Is there a bond in the 8iδ state of LiH³⁺?

An electron in ℝ³ has H = −½Δ − 3/r_A − 1/r_B in atomic units, with A and B fixed R apart. In ξ = (r_A+r_B)/R and η = (r_B−r_A)/R, the level that becomes 8i in the united atom, 8iδ, has axial angular momentum m = 2, one node in ξ and 4 nodes in η. With its energy E(R), does W = E + 3/R have a well, or dip under its limit at infinite R?

Bounds are rounded outwards (lower ones down, upper ones up), with distances after "good to" rounded up. The percentage and the limit on t come from the printed numbers, and are rounded down.

4dδ, 5fδ, 6gδ, 7hδ and 8iδ never cross, so at large R they end at −9/32 (n = 4 on A), −9/50 (n = 5 on A), −1/8 (n = 6 on A), −9/98 (n = 7 on A) and −9/128 (n = 8 on A), 8iδ with parabolic numbers n₁ = 1, n₂ = 4. There W ≈ −9/128 + 2/R − 12/R² + 32/R³ (uncertified), which repels at long range through the charges 1 and 2 of the fragments.

With E = −2p²/R², 2r_Ar_B(H−E) is the sum of X = −∂(ξ²−1)∂ + 4/(ξ²−1) + p²(ξ²−1) − 4Rξ on ξ > 1 and Y = −∂(1−η²)∂ + 4/(1−η²) + p²(1−η²) − 2Rη on |η| < 1. X's second eigenvalue α and Y's fifth β grow with p and cancel at the level, so 8iδ lies above a trial energy exactly when α + β > 0 there. On Laguerre and Legendre series, X and Y are diagonal plus a sum of squares. Dropping the squares beyond a cut gives exact floors under α and β, and zeroing the coefficients beyond it gives ceilings. At R = 41, cuts at N Laguerre and L Legendre terms give:
N | L | W ≥ | W ≤ | above −9/128?
3 | 6 | −0.1426 | −0.0161 | undecided
3 | 8 | −0.0867 | −0.0225 | undecided
3 | 10 | −0.0543 | −0.0254 | yes
3 | 12 | −0.0361 | −0.0275 | yes
4 | 14 | −0.0298 | −0.0289 | yes
5 | 16 | −0.0291 | −0.0290 | yes

By the virial theorem the product RE falls as R grows, with slope −⟨−½Δ⟩. So a floor under E at R keeps W ≥ −9/128 inwards as far as (RE + 3)/(−9/128). From R = 200:
E(200) ≥ −0.0757, so RW ≥ 200×(−0.0757) + 3 = −12.14, good to 173.
E(173) ≥ −0.0765, so RW ≥ 173×(−0.0765) + 3 = −10.2345, good to 146.
E(146) ≥ −0.0778, so RW ≥ 146×(−0.0778) + 3 = −8.3588, good to 119.
E(119) ≥ −0.0796, so RW ≥ 119×(−0.0796) + 3 = −6.4724, good to 93.
E(93) ≥ −0.0825, so RW ≥ 93×(−0.0825) + 3 = −4.6725, good to 67.
E(67) ≥ −0.0878, so RW ≥ 67×(−0.0878) + 3 = −2.8826, good to 41.
E(41) ≥ −0.103, so RW ≥ 41×(−0.103) + 3 = −1.223, good to 18.
E(18) ≥ −0.132, so RW ≥ 18×(−0.132) + 3 = 0.624, which isn't negative.
These 8 steps (0.1 s) prove W ≥ −9/128 for all R ≤ 200. They exclude neither a well above −9/128 nor one beyond 200. The 2/R alone would allow steps of 2/(9/128) ≈ 28.4; the first is 27, and the shortest but the last 23.

At R = 41, E ≤ −0.10222 lies at least 0.0319 under −9/128, which is at least 43.5% of the repulsion 3/41. Multiplying both charges by t and dividing R by t multiplies E by t² and the repulsion by t³, so 8iδ would dip under its limit for t < 0.435.